Two electrons in a prolate quantum dot

Two electrons in a trap with frequencies 1.8, 1.8 and 1 have the relative Hamiltonian H = p² + ¼[3.24(x² + y²) + z²] + λ/r on ℝ³, in oscillator units, with λ = 9. E₁ ≤ E₂ ≤ … are its triplet levels that are odd in z, with angular momentum 0 about that axis.

Bounds, including ρ, are rounded outwards (lower ones down, upper ones up). Gaps come from the printed numbers.

At λ = 0, the levels (i + ½) + 1.8(j + 1), with i odd and j = 0, 2, …, begin with 3.3 at (1, 0), 5.3 at (3, 0), 6.9 at (1, 2), 7.3 at (5, 0), 8.9 at (3, 2), 9.3 at (7, 0), 10.5 at (1, 4), 10.9 at (5, 2) and 11.3 at (9, 0). The tangent 9/r ≥ 13.5/2.82 − 4.5r²/2.82³ takes 0.80265 off each squared trap frequency, leaving modes 0.4442 and 1.5612. So E₁ ≥ 7.014 from 4.7872 + 1.5 × 0.4442 + 1 × 1.5612 and E₂ ≥ 7.903 from 4.7872 + 3.5 × 0.4442 + 1 × 1.5612.

Trial functions are rᵏ Y(l, m = 0) exp(−0.325r²), with θ the angle from the z axis and |l| ≤ k ≤ D. H sends rᵏ to [l(l + 1) − k(k + 1)]rᵏ⁻² + λrᵏ⁻¹ + (1.3k + 1.95)rᵏ + (0.3875 − 0.56 cos²θ)rᵏ⁺², and between l = 1, 3 and 5, cos²θ has diagonal 3/5, 23/45, 59/117 and couplings √(12/175) and √(400/6237).

Levels rise with λ, and if Eₙ₊₁ ≥ ρ, a state with mean η < ρ and variance σ² proves Eₙ ≥ η − σ²/(ρ − η). So start from E₉ ≥ 11.3, and raise λ while the Ritz value of E₈ (D = 28) stays under that.
λ | Ritz values just below η | η − σ²/(ρ − η) | from here on
1 | 7.72, 9.29, 9.68, 10.91 | 11.2457 − (6.6×10⁻¹¹)/(11.3 − 11.2457) | E₈ ≥ 11.245
1.75 | 7.70, 8.03, 9.57, 9.96 | 11.2083 − (2.1×10⁻¹²)/(11.245 − 11.2083) | E₇ ≥ 11.208
4.75 | 7.41, 8.92, 9.26, 10.63 | 11.08604 − (7.27×10⁻¹¹)/(11.208 − 11.08604) | E₆ ≥ 11.086
6 | 6.29, 7.92, 9.39, 9.75 | 11.0535 − (2.1×10⁻¹²)/(11.086 − 11.0535) | E₅ ≥ 11.053
9 | 7.49, 9.08, 10.47 | 10.8843 − (6.2×10⁻¹²)/(11.053 − 10.8843) | E₄ ≥ 10.884

At λ = 9, take ρ = 10.884. On the lowest three Ritz vectors, each negative eigenvalue μ of H − ρ against (H − ρ)² gives one of Lehmann's lower bounds ρ + 1/μ, from E₃ down. E₁'s gap is relative to its Coulomb shift 4.19.
D | functions | E₃ | E₂ | E₁ | σ² for E₁ | gap | time
4 | 6 | [8.44, 11.08] | [7.33, 9.72] | ≤ 7.594 | 0.37 | – | 7 ms
6 | 12 | [9.12, 10.60] | [8.69, 9.21] | [7.478, 7.504] | 0.070 | 0.62% | 10 ms
8 | 20 | [10.16, 10.50] | [9.026, 9.096] | [7.4901, 7.4927] | 0.0080 | 0.062% | 10 ms
12 | 42 | [10.4583, 10.4668] | [9.07745, 9.07827] | [7.491731, 7.491744] | 4.1×10⁻⁵ | 0.00031% | 20 ms
16 | 72 | [10.466384, 10.466455] | [9.0781403, 9.0781442] | [7.491740896, 7.491740930] | 1.1×10⁻⁷ | 8.1×10⁻⁷% | 40 ms
For E₁ alone, ρ = 7.903 would have served too. E₁'s trial state has weights 0.7563, 0.2177, 0.0242, 0.0017 in l = 1, 3, 5, 7, and under 0.0001 in each other l.